Concavity between exact solutions for a linear rotor in an axial field

(a) A linear rotor has H = L² + V with V = −(7/2) cos θ − (1/4) cos²θ, in units of its rotational constant. E₀ is its lowest energy with L_z = 2. Enclose E₀ using nearby potentials whose lowest states are known in closed form.
(b) As in (a), with V = −(21/2) cos θ − (9/4) cos²θ.
(c) As in (a), with V = −21 cos θ − 9 cos²θ.

Bounds, including those on roots, are rounded outwards (lower ones down, upper ones up). Gaps and percentages come from the rounded numbers as printed.

(a) Writing ψ = f(θ) sin²θ e^(2iϕ) turns H into −∇² + V on f, where ∇²f = f″ + 5f′ cot θ, with weight sin⁵θ, and V gains the constant 6. With c = cos θ ∈ [−1, 1] and the constant 6 included, V = −c²/4 − 7c/2 + 6.

Let λ be the coefficient of c in V, here −7/2. The lowest level E(λ) is a minimum of linear functions, so it is concave. With φ = e^(c/2),
  Hφ = [(λ + 3)c + 23/4]φ
  H(cφ) = [(λ + 4)c² + 47c/4 − 1]φ
  H(c²φ) = [(λ + 5)c³ + 79c²/4 − 2c − 2]φ
At λ = −N − 3, H keeps polynomials of degree N in c, times φ. The N + 1 eigenfunctions so found have at most N nodes in 0 < θ < π, so they are the lowest.

N = 0, λ = −3: E = 23/4.

N = 1, λ = −4: the matrix [[23/4, −1], [−1, 47/4]] has the characteristic polynomial E² − 35E/2 + 1065/16, with lowest root 35/4 − √10, between 5.5877 and 5.5878.

N = 2, λ = −5: the matrix [[23/4, −1, −2], [−2, 47/4, −2], [0, −1, 79/4]] has the characteristic polynomial E³ − 149E²/4 + 6547E/16 − 81879/64, with lowest root between 5.384 and 5.3841.

The chord from N = 0 to 1 lies under the curve, so E₀ ≥ (1/2)(5.75) + (1/2)(5.5877) ≥ 5.6688. The chord from N = 2 to 1, continued, lies over it: E₀ ≤ (3/2)(5.5878) − (1/2)(5.384) ≤ 5.6897.

A trial state does better. Take f = 1 + 3c/5 + c²/5, so that f′ = (−2c/5 − 3/5) sin θ. Averaging over the normalized measure, ⟨cⁿ⁺²⟩/⟨cⁿ⟩ = (n + 1)/(n + 7) and odd moments vanish, so ⟨c²⟩ = 1/7, ⟨c⁴⟩ = 1/21 and ⟨c⁶⟩ = 5/231. Then
  norm = ⟨c⁴/25 + 6c³/25 + 19c²/25 + 6c/5 + 1⟩ = 1/525 + 19/175 + 1 = 583/525
  kinetic = ⟨−4c⁴/25 − 12c³/25 − c²/5 + 12c/25 + 9/25⟩ = −4/525 − 1/35 + 9/25 = 34/105
  potential = ⟨−c⁶/100 − c⁵/5 − 79c⁴/100 − 38c³/25 + 11c²/100 + 37c/10 + 6⟩ = −1/4620 − 79/2100 + 11/700 + 6 = 19727/3300
and E₀ ≤ (34/105 + 19727/3300)/(583/525) < 5.6748.

So 5.6688 ≤ E₀ ≤ 5.6748, a gap of 0.064% of the height above the bottom of the well (9.42). Numerically (uncertified) E₀ ≈ 5.67421. On the same scale the lower bound misses it by 0.057%, and the upper bounds 5.6897 and 5.6748 by 0.16% and 0.0063%.

(b) With c = cos θ ∈ [−1, 1] and the constant 6 included, V = −9c²/4 − 21c/2 + 6.

Let λ be the coefficient of c in V, here −21/2. With φ = e^(3c/2),
  Hφ = [(λ + 9)c + 15/4]φ
  H(cφ) = [(λ + 12)c² + 39c/4 − 3]φ
  H(c²φ) = [(λ + 15)c³ + 71c²/4 − 6c − 2]φ
At λ = −3N − 9, H keeps polynomials of degree N in c, times φ.

N = 0, λ = −9: E = 15/4.

N = 1, λ = −12: the matrix [[15/4, −3], [−3, 39/4]] has the characteristic polynomial E² − 27E/2 + 441/16, with lowest root 27/4 − 3√2, between 2.5073 and 2.5074.

N = 2, λ = −15: the matrix [[15/4, −3, −2], [−6, 39/4, −6], [0, −3, 71/4]] has the characteristic polynomial E³ − 125E²/4 + 3843E/16 − 14463/64, with lowest root between 1.09 and 1.0901.

The chord from N = 0 to 1 lies under the curve, so E₀ ≥ (1/2)(3.75) + (1/2)(2.5073) ≥ 3.1286. The chord from N = 2 to 1, continued, lies over it: E₀ ≤ (3/2)(2.5074) − (1/2)(1.09) ≤ 3.2161.

A trial state does better. Take f = 1 + 2c + 5c²/3, so that f′ = (−10c/3 − 2) sin θ. Averaging over the normalized measure, ⟨cⁿ⁺²⟩/⟨cⁿ⟩ = (n + 1)/(n + 7) and odd moments vanish, so ⟨c²⟩ = 1/7, ⟨c⁴⟩ = 1/21 and ⟨c⁶⟩ = 5/231. Then
  norm = ⟨25c⁴/9 + 20c³/3 + 22c²/3 + 4c + 1⟩ = 25/189 + 22/21 + 1 = 412/189
  kinetic = ⟨−100c⁴/9 − 40c³/3 + 64c²/9 + 40c/3 + 4⟩ = −100/189 + 64/63 + 4 = 848/189
  potential = ⟨−25c⁶/4 − 265c⁵/6 − 419c⁴/6 − 46c³ − c²/4 + 27c/2 + 6⟩ = −125/924 − 419/126 − 1/28 + 6 = 1735/693
and E₀ ≤ (848/189 + 1735/693)/(412/189) = 14533/4532 < 3.2068.

So 3.1286 ≤ E₀ ≤ 3.2068, a gap of 0.49% of the height above the bottom of the well (15.9). Numerically (uncertified) E₀ ≈ 3.15390. On the same scale the lower bound misses it by 0.16%, and the upper bounds 3.2161 and 3.2068 by 0.39% and 0.33%.

(c) With c = cos θ ∈ [−1, 1] and the constant 6 included, V = −9c² − 21c + 6.

Let λ be the coefficient of c in V, here −21. With φ = e^(3c),
  Hφ = [(λ + 18)c − 3]φ
  H(cφ) = [(λ + 24)c² + 3c − 6]φ
  H(c²φ) = [(λ + 30)c³ + 11c² − 12c − 2]φ
At λ = −6N − 18, H keeps polynomials of degree N in c, times φ.

N = 0, λ = −18: E = −3.

N = 1, λ = −24: the matrix [[−3, −6], [−6, 3]] has the characteristic polynomial E² − 45, with lowest root −3√5, between −6.7083 and −6.7082.

N = 2, λ = −30: the matrix [[−3, −6, −2], [−12, 3, −12], [0, −6, 11]] has the characteristic polynomial E³ − 11E² − 153E + 819, with lowest root between −10.6331 and −10.633.

The chord from N = 0 to 1 lies under the curve, so E₀ ≥ (1/2)(−3) + (1/2)(−6.7083) ≥ −4.8542. The chord from N = 2 to 1, continued, lies over it: E₀ ≤ (3/2)(−6.7082) − (1/2)(−10.6331) ≤ −4.7457.

A rough trial state does no better. Take f = 1 + 5c + 6c², so that f′ = (−12c − 5) sin θ. Averaging over the normalized measure, ⟨cⁿ⁺²⟩/⟨cⁿ⟩ = (n + 1)/(n + 7) and odd moments vanish, so ⟨c²⟩ = 1/7, ⟨c⁴⟩ = 1/21 and ⟨c⁶⟩ = 5/231. Then
  norm = ⟨36c⁴ + 60c³ + 37c² + 10c + 1⟩ = 12/7 + 37/7 + 1 = 8
  kinetic = ⟨−144c⁴ − 120c³ + 119c² + 120c + 25⟩ = −48/7 + 17 + 25 = 246/7
  potential = ⟨−324c⁶ − 1296c⁵ − 1377c⁴ − 507c³ + 3c² + 39c + 6⟩ = −540/77 − 459/7 + 3/7 + 6 = −5094/77
and E₀ ≤ (246/7 − 5094/77)/8 = −597/154 < −3.8766.

So −4.8542 ≤ E₀ ≤ −4.7457, a gap of 0.43% of the height above the bottom of the well (25.2). Numerically (uncertified) E₀ ≈ −4.82217. On the same scale the lower bound misses it by 0.13%, and the upper bounds −4.7457 and −3.8766 by 0.30% and 3.8%.